LiHe⁴⁺ at a bond length of 1.5: a moment bootstrap for the energy, and which identities to add

An electron moves around two fixed nuclei on the z axis: A, of charge 3, at z = −0.75, and B, of charge 2, at z = 0.75. Its distances are a from A and b from B. E is the ground-state energy. In atomic units, without the constant Coulomb energy between A and B,
  H = −∇²/2 + V, with V = −3/a − 2/b.
A large variational calculation gives E ≈ −5.87028 (computed), and the continuum starts at 0. The task is to prove a lower bound without a basis set.

Use the prolate spheroidal coordinates λ = 2(a + b)/3 and μ = 2(a − b)/3, and let p = λ² − μ², so that λ ≥ 1, −1 ≤ μ ≤ 1 and V = 4μ/(3p) − 20λ/(3p). The lowest state is unique and has no nodes, so it is a function of λ and μ. With Δ = ∇²,
  |∇λ|² = 16(λ² − 1)/(9p), |∇μ|² = 16(1 − μ²)/(9p), ∇λ·∇μ = 0, Δλ = 32λ/(9p), Δμ = −32μ/(9p).

Let ψ be the lowest state, ⟨X⟩ the mean of X with weight |ψ|², and g = ∇ ln ψ. For any function f, ⟨f(H − E)⟩ = 0, which after integrating by parts reads
  ⟨f|g|²/2 + f(V − E) − Δf/4⟩ = 0.
For any vector field Y, integrating by parts gives
  ⟨Y·g + div Y/2⟩ = 0,
where div(h∇v) = ∇h·∇v + hΔv. Here Y and ∇f must stay bounded near the charges, have no jumps, and grow at most like a power, so that no boundary term is left. The bootstrap keeps a few of these identities, forgets that they come from a wave function, and allows any probability distribution of the configuration and of g that satisfies them. The bound is the lowest energy of any allowed distribution. An identity that this distribution already satisfies can't improve it alone. One that it violates may not either, if other distributions tie with it. To prove a bound, add the identities with multipliers, so that f and Y become sums. Completing the square in g gives
  ⟨f(V − E) − Δf/4 + div Y/2 − |Y|²/(2f)⟩ ≤ 0, provided that f ≥ 0.
So if the function in these brackets is nowhere negative with E₀ in place of E, then (E − E₀)⟨f⟩ ≥ 0, and E ≥ E₀. “Proved” means that this was verified rigorously for all configurations by Bernstein subdivision. Proved bounds are rounded down, and the gaps and their percentages come from the bounds and E as printed. Limits are for ε → 0⁺, and a vanishing probability can still add to a mean that is large there. The distributions are rounded, so they meet even the kept identities only to within about 3% of their terms.

Each round scans a list of 28 simple identities for single additions, taking each f with its matching Y. It also looks for groups, by adding all the identities up to some degree and, if they gain, dropping the least useful in turn. It sets aside additions that gain too little, are numerically doubtful, or would bring more than 6 new identities or 17 in all. Of the rest it keeps the one with the largest estimate of ln(old gap/new gap)/(n + 1), even if another has a better bound. Here n is the number of identities added, and the gap is to the computed E. Any other additions shown are picked afterwards, and only if their bounds are worse and don't nearly tie. The tests on the distributions also come afterwards, and play no part in the choice.

Start with (1) and (2):
  (1) f = 1: ⟨|g|²⟩/2 + 4⟨μ/p⟩/3 − 20⟨λ/p⟩/3 − E = 0.
  (2) Y = ∇λ: ⟨∇λ·g⟩ + 16⟨λ/p⟩/9 = 0.
With f = 1 and Y = 4.5∇λ, E ≥ −18 is proved, which leaves a gap of 12 to the computed E.
The allowed distribution with the lowest energy is about this one (computed), which no wave function has:
  probability 1 at λ = 1/ε + 1, μ = 0 (far away, in the midplane), with g = −4.5∇λ
  probability 9ε at λ = 1, μ = ε − 1 (at A), with g = −4.5∇λ

Round 1. Some of the candidate identities, tested on this distribution with E = −18:
  (3) Y = μ∇μ: ⟨μ∇μ·g⟩ + 8⟨1/p⟩/9 − 8⟨μ²/p⟩/3 = 0.
    Here the left side is 0 + 4.0 − 12.0 ≈ −8.0.
  (4) Y = μ∇λ: ⟨μ∇λ·g⟩ + 16⟨λμ/p⟩/9 = 0.
    Here the left side is 0 − 8.00 ≈ −8.00.
  (5) Y = λ∇μ: ⟨λ∇μ·g⟩ − 16⟨λμ/p⟩/9 = 0.
    Here the left side is 0 + 8.00 ≈ 8.00.
Adding identities to those kept so far would give (computed):
  (3): E ≥ −6.7
  (4): no gain (meaning under about 1% of what is left to gain)
  (5): E ≥ −13.1
Keep (3). With f = 1 and Y = 2.57∇λ − 2.3μ∇μ, E ≥ −6.72 is proved, which leaves a gap of 0.85.
The allowed distribution with the lowest energy is about this one (computed), which no wave function has:
  probability 1 at λ = 1.214, μ = −0.82 (0.30 from A), with g = −2.57∇λ − 1.89∇μ

Round 2. Some of the candidate identities, tested on this distribution with E = −6.72:
  (6) Y = ∇μ: ⟨∇μ·g⟩ − 16⟨μ/p⟩/9 = 0.
    Here the left side is −1.37 + 1.82 ≈ 0.45.
  (7) f = μ: ⟨μ|g|²⟩/2 + 8⟨μ/p⟩/9 − 20⟨λμ/p⟩/3 + 4⟨μ²/p⟩/3 − E⟨μ⟩ = 0.
    Here the left side is −3.91 − 0.91 + 8.28 + 1.12 − 5.51 ≈ −0.93.
  (4) as above.
    Here the left side is 2.21 − 2.21 ≈ 0.00.
  (8) f = λ: ⟨λ|g|²⟩/2 − 8⟨λ/p⟩/9 − 20⟨λ²/p⟩/3 + 4⟨λμ/p⟩/3 − E⟨λ⟩ = 0.
    Here the left side is 5.8 − 1.3 − 12.3 − 1.7 + 8.2 ≈ −1.3.
  (9) Y = λ∇λ: ⟨λ∇λ·g⟩ + 8⟨λ²/p⟩/3 − 8⟨1/p⟩/9 = 0.
    Here the left side is −3.28 + 4.90 − 1.11 ≈ 0.51.
Adding identities to those kept so far would give (computed):
  (4), (6) and (7): E ≥ −6.05
  (4): no gain
  (6): E ≥ −6.34
  (8) and (9): E ≥ −6.70
Keep (4), (6) and (7). Leaving one of them out would give, for example (computed):
  (4) and (7) alone: E ≥ −6.46
  (6) and (7) alone: E ≥ −6.34
  (4) and (6) alone: E ≥ −6.34
With f = 1 − 0.54μ and Y = (2.39 − 1.3μ)∇λ + (1.08 − 2μ)∇μ, E ≥ −6.059 is proved, which leaves a gap of 0.19.
The allowed distribution with the lowest energy is about this one (computed), which no wave function has:
  probability 0.77 at λ = 1.231, μ = −0.81 (0.32 from A), with g = −2.4∇λ − 1.88∇μ
  probability 0.23 at λ = 1.231, μ = 0.79 (0.33 from B), with g = −2.38∇λ + 0.872∇μ

Round 3. Some of the candidate identities, tested on this distribution with E = −6.059:
  (10) f = λμ: ⟨λμ|g|²⟩/2 + 4⟨λμ²/p⟩/3 − 20⟨λ²μ/p⟩/3 − E⟨λμ⟩ = 0.
    Here the left side is −2.61 + 1.23 + 5.27 − 3.30 ≈ 0.59.
  (11) Y = λμ∇λ: ⟨λμ∇λ·g⟩ + 8⟨λ²μ/p⟩/3 − 8⟨μ/p⟩/9 = 0.
    Here the left side is 1.42 − 2.11 + 0.46 ≈ −0.23.
  (12) Y = μ²∇μ: ⟨μ²∇μ·g⟩ + 16⟨μ/p⟩/9 − 32⟨μ³/p⟩/9 = 0.
    Here the left side is −0.58 − 0.93 + 1.24 ≈ −0.27.
  (13) f = μ²: ⟨μ²|g|²⟩/2 − 8⟨1/p⟩/9 + 8⟨μ²/p⟩/3 − 20⟨λμ²/p⟩/3 + 4⟨μ³/p⟩/3 − E⟨μ²⟩ = 0.
    Here the left side is 2.65 − 1.03 + 2.00 − 6.15 − 0.47 + 3.93 ≈ 0.93.
  (14) Y = μ²∇λ: ⟨μ²∇λ·g⟩ + 16⟨λμ²/p⟩/9 = 0.
    Here the left side is −1.64 + 1.64 ≈ 0.00.
  (5) as above.
    Here the left side is −1.08 + 1.14 ≈ 0.06.
  (8) as above.
    Here the left side is 5.0 − 1.3 − 11.7 − 0.9 + 7.5 ≈ −1.4.
  (9) as above.
    Here the left side is −3.12 + 4.66 − 1.03 ≈ 0.51.
Adding identities to those kept so far would give (computed):
  (10) and (11): no gain
  (12): E ≥ −5.960
  (13) and (14): E ≥ −5.968
  (5): no gain
  (8) and (9): E ≥ −6.041
Keep (12). With f = 1 − 0.3μ and Y = (2.36 − 0.7μ)∇λ + (1.32 − 1.78μ − 0.43μ²)∇μ, E ≥ −5.962 is proved, which leaves a gap of 0.092.
The allowed distribution with the lowest energy is about this one (computed), which no wave function has:
  probability 0.728 at λ = 1.233, μ = −0.63 (0.45 from A), with g = −2.36∇λ − 1.91∇μ
  probability 0.2 at λ = 1.235, μ = −1 (on the axis, 0.18 from A), with g = −2.35∇λ − 2.05∇μ
  probability 0.072 at λ = 1.236, μ = 0.78 (0.34 from B), with g = −2.37∇λ + 0.43∇μ

Round 4. Some of the candidate identities, tested on this distribution with E = −5.962:
  (15) f = λ²: ⟨λ²|g|²⟩/2 + 8⟨1/p⟩/9 − 8⟨λ²/p⟩/3 − 20⟨λ³/p⟩/3 + 4⟨λ²μ/p⟩/3 − E⟨λ²⟩ = 0.
    Here the left side is 6.3 + 1.0 − 4.5 − 13.9 − 1.5 + 9.1 ≈ −3.5.
  (16) Y = λ²∇λ: ⟨λ²∇λ·g⟩ + 32⟨λ³/p⟩/9 − 16⟨λ/p⟩/9 = 0.
    Here the left side is −3.69 + 7.40 − 2.43 ≈ 1.28.
  (17) Y = μ³∇μ: ⟨μ³∇μ·g⟩ + 8⟨μ²/p⟩/3 − 40⟨μ⁴/p⟩/9 = 0.
    Here the left side is 0.34 + 1.83 − 2.27 ≈ −0.10.
  (5) as above.
    Here the left side is −1.61 + 1.60 ≈ −0.01.
  (8) as above.
    Here the left side is 5.1 − 1.2 − 11.2 − 1.2 + 7.4 ≈ −1.1.
  (9) as above.
    Here the left side is −2.99 + 4.50 − 0.98 ≈ 0.53.
Adding identities to those kept so far would give (computed):
  (15) and (16): no gain
  (17): E ≥ −5.933
  (5): no gain
  (8) and (9): E ≥ −5.958
Keep (17). With f = 1 + 0.02μ and Y = (2.36 + 0.05μ)∇λ + (1.52 − 1.368μ − 1.1μ² − 0.36μ³)∇μ, E ≥ −5.936 is proved, which leaves a gap of 0.066.
The allowed distribution with the lowest energy is about this one (computed), which no wave function has:
  probability 0.512 at λ = 1.235, μ = −0.91 (0.24 from A), with g = −2.36∇λ − 2.16∇μ
  probability 0.44 at λ = 1.234, μ = −0.47 (0.57 from A), with g = −2.36∇λ − 1.98∇μ
  probability 0.048 at λ = 1.236, μ = 0.73 (0.38 from B), with g = −2.36∇λ + 0.2∇μ

Round 5. Some of the candidate identities, tested on this distribution with E = −5.936:
  (14) as above.
    Here the left side is −1.56 + 1.56 ≈ 0.00.
  (8) as above.
    Here the left side is 5.4 − 1.2 − 11.4 − 1.3 + 7.3 ≈ −1.2.
  (9) as above.
    Here the left side is −3.05 + 4.56 − 1.00 ≈ 0.51.
  (5) as above.
    Here the left side is −1.73 + 1.74 ≈ 0.01.
  (10) as above.
    Here the left side is −3.66 + 1.17 + 8.05 − 4.67 ≈ 0.89.
  (11) as above.
    Here the left side is 2.15 − 3.22 + 0.70 ≈ −0.37.
Adding identities to those kept so far would give (computed):
  (14): no gain
  (5), (8) and (9): E ≥ −5.908
  (10) and (11): no gain
Keep (5), (8) and (9). Leaving one of them out would give, for example (computed):
  (8) and (9) alone: E ≥ −5.931
  (5) and (8) alone: no gain
With f = 1 + 0.776λ + 0.067μ and Y = (2.472 + 2λ + 0.07μ)∇λ + (0.79 + 1.8λ − 2.575μ − 2.14μ² − 0.7μ³)∇μ, E ≥ −5.909 is proved, which leaves a gap of 0.039.
The allowed distribution with the lowest energy is about this one (computed), which no wave function has:
  probability 0.512 at λ = 1.214, μ = −0.91 (0.23 from A), with g = −2.57∇λ − 2.17∇μ
  probability 0.44 at λ = 1.213, μ = −0.47 (0.56 from A), with g = −2.55∇λ − 1.98∇μ
  probability 0.035 at λ = 1.404, μ = 0.76 (0.48 from B), with g = −2.49∇λ + 0.086∇μ
  probability 0.013 at λ = 1, μ = 0.7 (between A and B, 0.23 from B), with g = −2.48∇λ + 0.27∇μ
  probability 0.1ε at λ = 1/ε + 1, μ = 0 (far away, in the midplane), with g = −2.58∇λ − 2.32∇μ

Round 6. Some of the candidate identities, tested on this distribution with E = −5.909:
  (18) Y = λ²μ∇μ: ⟨λ²μ∇μ·g⟩ + 8⟨λ²/p⟩/9 − 8⟨λ²μ²/p⟩/3 = 0.
    Here the left side is 1.38 + 1.57 − 3.00 ≈ −0.05.
  (15) as above.
    Here the left side tends to +∞.
  (16) as above.
    Here the left side tends to −∞.
Adding identities to those kept so far would give (computed):
  (18): no gain
  (15) and (16): E ≥ −5.884
Keep (15) and (16). Leaving one of them out would give, for example (computed):
  (15) alone: E ≥ −5.885
With f = 1 − 0.02λ + 0.013μ + 0.008λ² and Y = (2.1746 + 0.15λ + 0.03μ − 0.02λ²)∇λ + (1.497 − 1.3441μ − 1.07μ² − 0.35μ³)∇μ, E ≥ −5.8848 is proved, which leaves a gap of 0.015.
The allowed distribution with the lowest energy is about this one (computed), which no wave function has:
  probability 0.468 at λ = 1.221, μ = −0.48 (0.56 from A), with g = −2.36∇λ − 1.97∇μ
  probability 0.24 at λ = 1.843, μ = −0.93 (0.68 from A), with g = −2.41∇λ − 2.15∇μ
  probability 0.23 at λ = 1.1, μ = −0.91 (0.14 from A), with g = −2.34∇λ − 2.15∇μ
  probability 0.046 at λ = 1.205, μ = 0.72 (0.36 from B), with g = −2.36∇λ + 0.16∇μ
  probability 0.016 at λ = 1.7, μ = 0.7 (0.75 from B), with g = −2.4∇λ + 0.088∇μ
  probability 0.005ε² at λ = 1/ε + 1, μ = 1 (far away, on the axis, on the side of B), with g = 2.5∇λ

Round 7. Some of the candidate identities, tested on this distribution with E = −5.8848:
  (19) f = λμ²: ⟨λμ²|g|²⟩/2 − 8⟨λ/p⟩/9 + 16⟨λμ²/p⟩/9 − 20⟨λ²μ²/p⟩/3 + 4⟨λμ³/p⟩/3 − E⟨λμ²⟩ = 0.
    Here the left side is 3.56 − 1.21 + 1.49 − 7.04 − 0.89 + 4.51 ≈ 0.42.
  (20) Y = λμ²∇λ: ⟨λμ²∇λ·g⟩ + 8⟨λ²μ²/p⟩/3 − 8⟨μ²/p⟩/9 = 0.
    Here the left side is −2.35 + 2.82 − 0.62 ≈ −0.15.
  (21) f = μ³: ⟨μ³|g|²⟩/2 − 8⟨μ/p⟩/3 + 16⟨μ³/p⟩/3 − 20⟨λμ³/p⟩/3 + 4⟨μ⁴/p⟩/3 − E⟨μ³⟩ = 0.
    Here the left side is −1.92 + 2.06 − 2.94 + 4.43 + 0.69 − 2.33 ≈ −0.01.
  (11) as above.
    Here the left side is 2.50 − 3.10 + 0.69 ≈ 0.09.
  (22) Y = μ³∇λ: ⟨μ³∇λ·g⟩ + 16⟨λμ³/p⟩/9 = 0.
    Here the left side is 1.21 − 1.18 ≈ 0.03.
  (14) as above.
    Here the left side is −1.53 + 1.49 ≈ −0.04.
Adding identities to those kept so far would give (computed):
  (19) and (20): E ≥ −5.8836
  (11): E ≥ −5.8841
  (21) and (22): E ≥ −5.8801
  (14): E ≥ −5.8837
Keep (21) and (22). Leaving one of them out would give, for example (computed):
  (21) alone: no gain
  (22) alone: E ≥ −5.8840
With f = 1 − 0.008λ − 0.278μ + 0.009λ² + 0.166μ³ and Y = (2.15245 + 0.2λ − 0.67μ − 0.02λ² + 0.4μ³)∇λ + (1.3703 + 0.04λ − 1.7344μ − 0.46μ² + 0.16μ³)∇μ, E ≥ −5.8804 is proved, which leaves a gap of 0.010.
One more round was tried, but did not end in a better proved bound.

With 15 identities, the gap is 0.083% of the first one, and 0.17% of the binding energy.